Closing an energy window from both sides: 8 electrons in 8 orbitals of the molecule CN=C(C)OC with its N–C3 bond stretched to 2.50 Å

The molecule C₄H₉NO (SMILES CN=C(C)OC, with its heavy atoms numbered from the left), with its N–C3 bond stretched from 1.26 to 2.50 Å. Its heavy atoms lie in the xy plane. Bond lengths in Å: C3–O 1.34; C1–H8 1.09. We keep 8 electrons in 8 localized RHF/6-31G orbitals, and freeze the other 40. Filled in the mean field: 1 = σ(C3–O), 2 = σ(C1–H8), 3 = sp(C3), 4 = pz(N). Empty: 5 = pz(C3), 6 = px(N), 7 = σ*(C1–H8), 8 = σ*(C3–O).

H = Σ h_pq E_pq + ½ Σ (pq|rs)(E_pq E_rs − δ_qr E_ps), where E_pq = a_p†a_q + b_p†b_q, and a and b annihilate up and down electrons. Our bounds are for this finite model, defined by these rounded integrals, with h_pq = h_qp, (pq|rs) = (qp|rs) = (rs|pq) and all others zero. Repulsion integrals under 6 were replaced by their mean field. All energies are in millihartree.
h11 = −3306, h22 = −2461, h33 = −2739, h44 = −2468, h55 = −2414, h66 = −2512, h77 = −1566, h88 = −2144, h13 = −146, h16 = −19, h18 = −107, h23 = 18, h26 = −92, h27 = −134, h36 = −6, h37 = −18, h38 = −72, h67 = −61, h68 = −39, h78 = −10
(11|11) = 849, (11|22) = 115, (11|33) = 410, (11|44) = 174, (11|55) = 503, (11|66) = 198, (11|77) = 114, (11|88) = 711, (22|22) = 665, (22|33) = 157, (22|44) = 284, (22|55) = 129, (22|66) = 296, (22|77) = 625, (22|88) = 122, (33|33) = 639, (33|44) = 263, (33|55) = 516, (33|66) = 308, (33|77) = 156, (33|88) = 476, (44|44) = 657, (44|55) = 199, (44|66) = 603, (44|77) = 273, (44|88) = 186, (55|55) = 576, (55|66) = 230, (55|77) = 129, (55|88) = 538, (66|66) = 688, (66|77) = 282, (66|88) = 216, (77|77) = 635, (77|88) = 122, (88|88) = 679
(13|13) = 14, (15|15) = 19, (18|18) = 177, (26|26) = 19, (27|27) = 154, (35|35) = 68, (36|36) = 42, (38|38) = 42, (46|46) = 33, (58|58) = 37
(11|13) = 10, (11|16) = −20, (11|18) = −106, (11|26) = 9, (11|27) = 10, (11|36) = 60, (11|37) = 12, (11|38) = 59, (11|45) = 14, (11|68) = 13, (22|16) = 6, (22|18) = 8, (22|23) = 16, (22|26) = −59, (22|36) = −32, (22|37) = −12, (22|45) = −9, (22|67) = −7, (33|13) = 14, (33|18) = 92, (33|26) = 18, (33|27) = 19, (33|36) = 87, (33|37) = 18, (33|38) = −16, (33|45) = 13, (44|16) = 14, (44|18) = 16, (44|23) = −11, (44|26) = 48, (44|27) = 38, (44|36) = −72, (44|38) = −6, (44|45) = −29, (44|67) = −8, (55|13) = 14, (55|16) = −7, (55|18) = 64, (55|26) = 11, (55|27) = 14, (55|36) = 79, (55|37) = 15, (55|38) = 9, (55|45) = 17, (66|16) = 15, (66|18) = 23, (66|23) = −13, (66|26) = 58, (66|27) = 38, (66|36) = −78, (66|38) = −8, (66|45) = −24, (66|67) = −9, (77|16) = 6, (77|18) = 9, (77|23) = 16, (77|26) = −56, (77|27) = −19, (77|36) = −29, (77|37) = −12, (77|38) = −6, (77|45) = −9, (88|13) = 10, (88|16) = −16, (88|18) = −24, (88|26) = 10, (88|27) = 12, (88|36) = 74, (88|37) = 14, (88|38) = 33, (88|45) = 15
(13|18) = 17, (13|38) = 19, (15|35) = 16, (15|58) = 17, (16|18) = 7, (18|36) = 20, (18|38) = −13, (18|68) = −9, (26|36) = −8, (27|37) = 7, (27|67) = −26, (34|35) = 6, (34|46) = −7, (35|56) = 16, (35|58) = 22, (36|45) = 8, (38|68) = 11

We want a narrow window on the energy E of the lowest singlet. Is the lower bound or the trial state more at fault? The variational 2-RDM (two-electron reduced density matrix) lower bound, or bootstrap, is a semidefinite program. Its unknowns are the one- and two-body moments (expectation values), and it minimizes ⟨H⟩ under conditions that the true state meets. The moments that it finds, the minimizer, need not be those of any state. They can be taken real, and averaged over spin rotations and the changes of orbitals' signs that leave H unchanged. We start with the sum rules ⟨N⟩ = 8, ⟨E_pq N⟩ = 8⟨E_pq⟩ and ⟨S²⟩ = 0, and with ⟨O†O⟩ ≥ 0 for every O that removes two electrons (the P condition), adds two (Q) or moves one (G). At each step we try further conditions, going on to larger ones, up to a limit, if none gains much. We shortlist them by their results, and from that list keep the cheapest that gains at least three quarters as much as the best. We then try some larger trial states, and take the smallest that would gain more than that condition did. As if full CI were out of reach, we allow at most 1499 coefficients.

For orbital 1, say, α1 = a1†a1, β1 = b1†b1, α1′ = 1 − α1, n1 = E11, m1 = 2 − n1, S1 is its spin, and z1 and s1 project on zero and single occupation. A configuration lists the number of electrons in each orbital. The upper bound comes from a cheap configuration-interaction (CI) trial state, here CI in the configurations 22220000, 20220020, 02220002, 22022000, 22200200, 22020200 and 22111100, at −13595.627. Its main configurations, with their weights rounded down, are 22220000 94.2%, 22200200 2.9%, 22022000 1.1%, 20220020 0.72%, 02220002 0.47%, 22111100 0.45%. We start from the minimizer's likeliest configuration, and add others, now and later, in order of their gains in perturbation theory. Numbers are computed in floating point unless they are called proved. Proved bounds are rounded outwards. Unproved energies and gains can be off by 1 in their last digit, as we round them so that they add up. Working uses the printed numbers, an expectation value given without working uses the unrounded moments, and a 0 may be a small number rounded.

Step 1. P, Q and G give −13620.692, which leaves a gap of 25.065. We show a few of the moments, rounded, in units of 10⁻⁴. We mostly pick ones that differ a lot from the trial state's, or that a test below depends on.
moment | meaning | trial state | minimizer
n5 | electrons in pz(C3) | 270 | 2856
m1n5 | holes in σ(C3–O) times electrons in pz(C3) | 0 | 304
m1n8 | holes in σ(C3–O) times electrons in σ*(C3–O) | 192 | 335
m3m4 | holes in sp(C3) times holes in pz(N) | 45 | 2794
S4·S5 | spin correlation of pz(N) and pz(C3) | −30 | −1860
E63 | an electron from sp(C3) to px(N) | 0 | −2514
E43² | a pair from sp(C3) to pz(N) | 89 | 485
Against the trial state, the minimizer changes the terms of H that move no electrons by +82.00. Among the others, it saves most on moving an electron from sp(C3) to px(N) (−48.05).
With K = n5 + n6 + n7 + n8 electrons excited, ⟨K(K − 1)⟩/⟨K⟩ would be 1 for double excitations alone. It is 1.00 in the trial state and 1.45 in the minimizer, whose excitations come in larger bunches.

Erdahl's T1 condition is ⟨O†O + OO†⟩ ≥ 0 for any sum O of products of three annihilators. The three-body terms cancel. T2 is like T1, but for products of a creator followed by two annihilators. The negative eigenvalues of the whole T1 matrix, over spin orbitals, add up to −6457 in those units, with most weight on products of the orbitals 446 (9%), 345 (7%), 356 (6%) and 355 (6%). Those of T2 add up to −29920, led by 4†35 (6%), 5†46 (5%), 6†35 (4%) and 6†45 (3%).

To find the numbered tests, we scan thousands of simple inequalities at the minimizer, and pick a few that it breaks, favouring short ones with a large estimated gain.

(1) X = β5 + α8 − α1′ takes integer values, so X(X − 1) ≥ 0.
⟨½X(X − 1)⟩ = ⟨α1′ − α1′β5 − α1′α8 + β5α8⟩ = 114 − 84 − 86 + 26 = −30, which is impossible. The trial state gives 0.

(2) An orbital that is empty or doubly occupied acts as a spin ½ (Anderson's pseudospin), which adding a pair flips. W = ¼[(n3 − 1)(n4 − 1) + (E34² + E43²)] is a product of the pseudospins of sp(C3) and pz(N). It is ¼ or −¾ if neither is singly occupied, and otherwise 0. So W ≤ ¼(1 − s4).
⟨¼(1 − s4) − W⟩ = ⟨¼ m3 + ½ z4 − ¼ m3m4 − ½ E43²⟩ = ¼(2502) + ½(319) − ¼(2794) − ½(485) = −156, which is impossible. The trial state gives 162. Mixing in 156/318 ≈ 49% of the trial state would repair it, so alone it can close at most that much of the gap.

T2′ extends T2 by letting each of its two squares add its own single annihilators, on any of the same orbitals, to O. Braces limit O to some orbitals. Three sets in braces give the orbitals for each of O's three factors. Doublet or quartet limits O to that spin. We can ask that a few orbitals have a positive reduced density matrix, with only the electron numbers and spins that the other orbitals can complete. Its higher moments are new unknowns, shared with any other condition on those orbitals.
A condition's cost is its number of Lagrange multipliers: one for an equation or inequality, and r(r + 1)/2 for each spin block with r rows, which makes 6304 for P, Q and G. Its least eigenvalue is that of its matrix at the current minimizer, in the moments' units, with a row for each distinct product of operators. Its gain is the rise in the bound when we add it and solve again. A density matrix has a row for each allowed state. Higher moments are chosen to make the least eigenvalue as large as possible, even where kept conditions share them.
To search for good orbitals for a type of condition, we estimate the gains of many choices, solve with up to three of the most promising, and list the best. Other candidates may just take the orbitals of a numbered test. In all we solve with 8 conditions, and list 5.
condition | cost | least eigenvalue | gain
(2) alone | 1 | – | 0.656
quartet T2 on {4,5,6} | 45 | −220 | 2.154
density matrix of {1,5,8} | 105 | −4.0 | 0.996
T2′ on {5,6}†{4}{5,6} | 115 | −145 | 1.193
T2 on {3,4}†{3,5}{3,4,6} | 308 | −329 | 2.263
We keep quartet T2 on {4,5,6}, and the gap falls to 22.911.

We can also lower the upper bound. The trial state has 8 coefficients, one for each spin-adapted configuration, and we try some with more.
trial state | coefficients | fall in energy
multireference CISD (up to two electrons moved from 22220000 or 22200200) | 261 | 6.509
multireference CISD (up to two electrons moved from 22220000, 22200200 or 22022000) | 366 | 6.982
CISDT (up to three electrons moved from 22220000) | 569 | 5.275
CISDTQ (up to four electrons moved from 22220000) | 1195 | 9.471
We move to multireference CISD (up to two electrons moved from 22220000 or 22200200), at −13602.136, and the gap falls to 16.402.

Step 2.
moment | meaning | trial state | minimizer
n5 | electrons in pz(C3) | 571 | 2597
m1n5 | holes in σ(C3–O) times electrons in pz(C3) | 9 | 300
S2·S3 | spin correlation of σ(C1–H8) and sp(C3) | −1 | 25
S4·S5 | spin correlation of pz(N) and pz(C3) | −228 | −1506
E63 | an electron from sp(C3) to px(N) | −529 | −2383
⟨K(K − 1)⟩/⟨K⟩ is 1.38, against 1.02 in the trial state.

The negative eigenvalues of T1 add up to −4999, led by 356 (8%), 446 (8%), 158 (8%) and 346 (7%). Those of T2 add up to −21721, led by 4†35 (6%), 5†46 (4%), 6†35 (4%) and 3†46 (4%).

(3) This tests the amplitude for moving an electron from σ(C3–O) to sp(C3) with the T1 operators u = a1b5a8, v = a3b5a8 and w = a1b1a5, writing (u,v) for ⟨u†v + vu†⟩.
(u,u) = ⟨α1β5α8 + α1′β5′α8′⟩ = ⟨α1′ − α1′β5 − α1′α8 + β5α8⟩ = 112 − 75 − 86 + 32 = −17, which is already impossible
(v,v) = ⟨α3β5α8 + α3′β5′α8′⟩ = ⟨α3′ − α3′β5 − α3′α8 + β5α8⟩ = 1182 − 770 − 39 + 32 = 405
(w,w) = ⟨α1β1α5 + α1′β1′α5′⟩ = ⟨α5 + α1′β1′ − α1′α5 − β1′α5⟩ = 1298 + 80 − 75 − 75 = 1228
(u,v) = ⟨−a3†a1 + a3†a1β5 + a3†a1α8⟩ = −172 + 78 + 4 = −90
(u,w) = ⟨a8†b5†b1a5⟩ = −90
(v,w) = 0
For O = 13u + 3v + w, (O,O) = 169(−17) + 9(405) + 1228 + 78(−90) + 26(−90) + 6(0) = −7360, which is impossible. The trial state gives 496.

(4) The spin of sp(C3) can couple to σ(C1–H8) only while that holds one electron, and S2·S3 is −¾ in a singlet and ¼ in a triplet. So S2·S3 ≤ ¼ s2.
⟨¼ s2 − S2·S3⟩ = ¼(3) − 25 = −24.25, which is impossible. The trial state gives 1.7.

We solve with 8 conditions, and list 6.
condition | cost | least eigenvalue | gain
density matrix of {2,3} | 15 | −15 | 0.203
(4) for every choice of orbitals | 56 | – | 0.264
T1 on {1,3,5,8} | 220 | −59 | 2.896
quartet T2 on {3,4,5,6} | 300 | −232 | 2.271
T2 on {3,4}†{3,5}{3,4,6} | 308 | −201 | 1.017
density matrices of {1,3,5}, {1,3,8}, {3,4,6} and {3,5,6} | 420 | −16 | 5.781
We keep the density matrices of {1,3,5}, {1,3,8}, {3,4,6} and {3,5,6}, and the gap falls to 10.621.

trial state | coefficients | fall in energy
the same CI with 20111120, 02111102 and 20022020 added | 266 | 1.220
multireference CISD (up to two electrons moved from 22220000, 22200200 or 22111100) | 560 | 1.484
CI with at most two singly occupied orbitals | 630 | −2.077
CISDTQ (up to four electrons moved from 22220000) | 1195 | 2.962
The condition gained more, so the trial state stays.

Step 3.
moment | meaning | trial state | minimizer
n5 | electrons in pz(C3) | 571 | 2467
z2 | σ(C1–H8) empty | 75 | 101
m3n8 | holes in sp(C3) times electrons in σ*(C3–O) | 31 | 117
S4·S5 | spin correlation of pz(N) and pz(C3) | −228 | −1421
E63 | an electron from sp(C3) to px(N) | −529 | −1959
Against the trial state, the minimizer changes the terms of H that move no electrons by +59.52. Among the others, it saves most on moving an electron from sp(C3) to px(N) (−34.97).
⟨K(K − 1)⟩/⟨K⟩ is 1.23, against 1.02 in the trial state.

The negative eigenvalues of T1 add up to −3519, led by 247 (9%), 346 (7%), 356 (7%) and 257 (7%). Those of T2 add up to −13344, led by 6†27 (3%), 4†35 (2%), 5†46 (2%) and 3†46 (2%).

(5) X = β1′ + α2′ + β3′ − β2′ − β8 takes integer values, so X(X − 1) ≥ 0.
⟨½X(X − 1)⟩ = ⟨β2′ + β8 + β1′α2′ − β1′β2′ + β1′β3′ − β1′β8 − α2′β2′ + α2′β3′ − β2′β3′ − α2′β8 + β2′β8 − β3′β8⟩ = 102 + 82 + 20 − 21 + 18 − 72 − 101 + 58 − 70 − 28 + 28 − 29 = −13, which is impossible. The trial state gives 2.2. So alone it can close at most 13/15.2 ≈ 86% of the gap.

(6) W = S2·S4 − 3 S2·S3 vanishes unless σ(C1–H8) has an unpaired electron. If only orbital 4 has one too, W ≥ −¾, and if only 3 has, W ≥ −¾. If both have, W is −½ in the quartet and ½ ± ½√13 in the doublets. So, rounding down, W ≥ −(11/8) s2.
⟨(11/8) s2 + S2·S4 − 3 S2·S3⟩ = (11/8)(2) + (−6) − 3(19) ≈ −60, which is impossible. The trial state gives 6.4.

We solve with 17 conditions, and list 9. From a long list like this one we also drop some at random, but never the best of all.
condition | cost | least eigenvalue | gain
(5) alone | 1 | – | 0.069
T1 on {1,3,5,8} | 220 | −29 | 0.672
(6) for every choice of orbitals | 336 | – | 0.087
density matrix of {1,2,3,8} | 945 | −0.85 | 0.275
T2′ on {2,3,6}†{2,6}{2,3,6,7} | 1110 | −61 | 1.301
T2 on {2,3,4,5,6}†{2}{2,3,5,6,7} | 1245 | −51 | 1.349
quartet T2 on {2,4,5,6,7} | 1275 | −52 | 1.317
density matrices of {2,3,5,7} and {2,3,6,7} | 1890 | −1.8 | 2.456
T1 on {2,3,4,5,6,7} | 2695 | −98 | 2.616
We keep the density matrices of {2,3,5,7} and {2,3,6,7}, and the gap falls to 8.165.

trial state | coefficients | fall in energy
the same CI with 20111120, 02111102 and 20022020 added | 266 | 1.220
the same CI with 20111120, 02111102, 20022020, 02022002, 00220022, 12111101, 20211020 and 02211002 added | 275 | 2.268
multireference CISD (up to two electrons moved from 22220000, 22200200 or 22111100) | 560 | 1.484
CISDTQ (up to four electrons moved from 22220000) | 1195 | 2.962
We move to CISDTQ (up to four electrons moved from 22220000), at −13605.098, and the gap falls to 5.203.

Step 4.
moment | meaning | trial state | minimizer
n5 | electrons in pz(C3) | 1514 | 2399
m1n5 | holes in σ(C3–O) times electrons in pz(C3) | 49 | 185
S4·S5 | spin correlation of pz(N) and pz(C3) | −805 | −1387
E31 | an electron from σ(C3–O) to sp(C3) | 185 | 322
E63 | an electron from sp(C3) to px(N) | −1196 | −1883

The negative eigenvalues of T1 add up to −1932, led by 158 (12%), 247 (8%), 346 (6%) and 138 (6%). Those of T2 add up to −7351, led by 5†46 (3%), 6†18 (3%), 4†18 (3%) and 3†46 (2%).

(7) This tests the amplitude for moving an electron from σ(C3–O) to sp(C3) with the T1 operators u = a1b5a8, v = a3b5a8 and w = a1a5b6.
(u,u) = ⟨α1β5α8 + α1′β5′α8′⟩ = ⟨α1′ − α1′β5 − α1′α8 + β5α8⟩ = 100 − 49 − 72 + 20 = −1, which is already impossible
(v,v) = ⟨α3β5α8 + α3′β5′α8′⟩ = ⟨α3′ − α3′β5 − α3′α8 + β5α8⟩ = 1033 − 653 − 28 + 20 = 372
(w,w) = ⟨α1α5β6 + α1′α5′β6′⟩ = ⟨α1′ − α1′α5 − α1′β6 + α5β6⟩ = 100 − 44 − 30 + 677 = 703
(u,v) = ⟨−a3†a1 + a3†a1β5 + a3†a1α8⟩ = −161 + 79 + 12 = −70
(u,w) = ⟨−a8†b5†b6a5⟩ = −59
(v,w) = 0
For O = 16u + 3v + w, (O,O) = 256(−1) + 9(372) + 703 + 96(−70) + 32(−59) + 6(0) = −4813, which is impossible. The trial state gives 646.

We solve with 10 conditions, and list 6.
condition | cost | least eigenvalue | gain
(7) with any coefficients | 6 | −18 | 0.350
quartet T2 on {1,3,4,6,8} | 1275 | −34 | 0.895
T1 on {1,3,5,6,7,8} | 2695 | −34 | 1.695
T1 on {2,3,4,5,6,7} | 2695 | −48 | 0.817
T2′ on {1,6,8}†{1,3,5,6}{1,3,6,8} | 3625 | −25 | 0.645
T2 on {1,4,5,6,8}†{1,4}{3,5,6,8} | 4060 | −28 | 0.413
We keep T1 on {1,3,5,6,7,8}, and the gap falls to 3.508.

trial state | coefficients | fall in energy
the same CI with 00111122, 20002220 and 02002202 added | 1199 | 0.048
the same CI with 00111122, 20002220, 02002202, 20011220, 02011202, 00200222, 10111121 and 00211022 added | 1208 | 0.093
The condition gained more, so the trial state stays.

Step 5.
moment | meaning | trial state | minimizer
n5 | electrons in pz(C3) | 1514 | 2136
m4n7 | holes in pz(N) times electrons in σ*(C1–H8) | 70 | 125
S4·S5 | spin correlation of pz(N) and pz(C3) | −805 | −1219
E63 | an electron from sp(C3) to px(N) | −1196 | −1659
E76 | an electron from px(N) to σ*(C1–H8) | 221 | 334
Against the trial state, the minimizer changes the terms of H that move no electrons by +21.01. Among the others, it saves most on moving an electron from sp(C3) to px(N) (−11.64).

The negative eigenvalues of T1 add up to −1426, led by 247 (8%), 158 (7%), 127 (6%) and 346 (5%). Those of T2 add up to −5402, led by 5†46 (5%), 4†35 (4%), 3†46 (4%) and 6†35 (3%).

(8) This tests the amplitude for moving an electron from px(N) to σ*(C1–H8) with the T1 operators u = a2a4b7, v = a2b4a7 and w = a2a4b6.
(u,u) = ⟨α2α4β7 + α2′α4′β7′⟩ = ⟨β7 + α2′α4′ − α2′β7 − α4′β7⟩ = 108 + 11 − 85 − 29 = 5
(v,v) = ⟨α2β4α7 + α2′β4′α7′⟩ = ⟨α7 + α2′β4′ − α2′α7 − β4′α7⟩ = 108 + 16 − 85 − 29 = 10
(w,w) = ⟨α2α4β6 + α2′α4′β6′⟩ = ⟨β6 + α2′α4′ − α2′β6 − α4′β6⟩ = 1280 + 11 − 15 − 959 = 317
(u,v) = ⟨−a4†b7†b4a7⟩ = −5
(u,w) = ⟨b7†b6 − b7†b6α2′ − b7†b6α4′⟩ = 167 − 4 − 111 = 52
(v,w) = ⟨−a7†b4†b6a4⟩ = 18
For O = 6u + 3v − w, (O,O) = 36(5) + 9(10) + 317 + 36(−5) − 12(52) − 6(18) = −325, which is impossible. The trial state gives 48.

Three-positivity is ⟨O†O⟩ ≥ 0 for every O with terms of degree one and three, with the three-body moments as new unknowns.
We solve with 13 conditions, and list 9.
condition | cost | least eigenvalue | gain
(8) with any coefficients | 6 | −6.8 | 0.107
T1 on {2,4,6,7} | 220 | −8.3 | 0.114
density matrices of {1,2,6}, {1,6,8}, {3,4,5} and {5,6,7} | 420 | −1.1 | 0.197
three-positivity on {5,6,7} | 1094 | −4.8 | 0.028
quartet T2 on {1,3,4,6,8} | 1275 | −14 | 0.141
T1 on {1,3,4,5,6,8} | 2695 | −49 | 0.767
quartet T2 on {2,3,4,5,6,7} | 4095 | −44 | 0.579
T1 on {1,2,3,4,5,6,7} | 6958 | −53 | 0.806
T2′ on {1,2,3,4,5,6}†{1,4,5,6}{3,4,5,6} | 13155 | −89 | 0.641
We keep T1 on {1,3,4,5,6,8}, and the gap falls to 2.741.

trial state | coefficients | fall in energy
the same CI with 00111122, 20002220 and 02002202 added | 1199 | 0.048
the same CI with 00111122, 20002220, 02002202, 20011220, 02011202, 00200222, 10111121 and 00211022 added | 1208 | 0.093
The condition gained more, so the trial state stays.

We stop here, at our limit of five steps.

These five additions cost 7745. Leaving out each addition in turn would lose 0.000, 0.731, 2.256, 0.041 and 0.767. So quartet T2 on {4,5,6} could now be dropped. For comparison, with the last trial state, P, Q and G would leave 3.262 with all of T1 at a cost of 15792, or 0.643 with all of T2′ at a cost of 164856.

For the conditions that we kept, the Lagrange multipliers write H as a constant plus terms with nonnegative expectation values (a sum-of-squares certificate, too long to print). Rounding them and the trial state, checking in exact arithmetic and rounding the result outwards proves −13607.840 ≤ E ≤ −13605.097.
Evaluating the certificate in the trial state shows where the remaining gap is, rounded so as to add up: 0.132 in P, 0.103 in Q, 1.156 in G, 0.585 in the density matrices of {1,3,5}, {1,3,8}, {3,4,6} and {3,5,6}, 0.204 in the density matrices of {2,3,5,7} and {2,3,6,7}, 0.131 in T1 on {1,3,5,6,7,8} and 0.430 in T1 on {1,3,4,5,6,8}. The other condition has under 0.001. Full CI, which is affordable here, gives −13605.212, so 0.114 of the gap is the trial state's own error.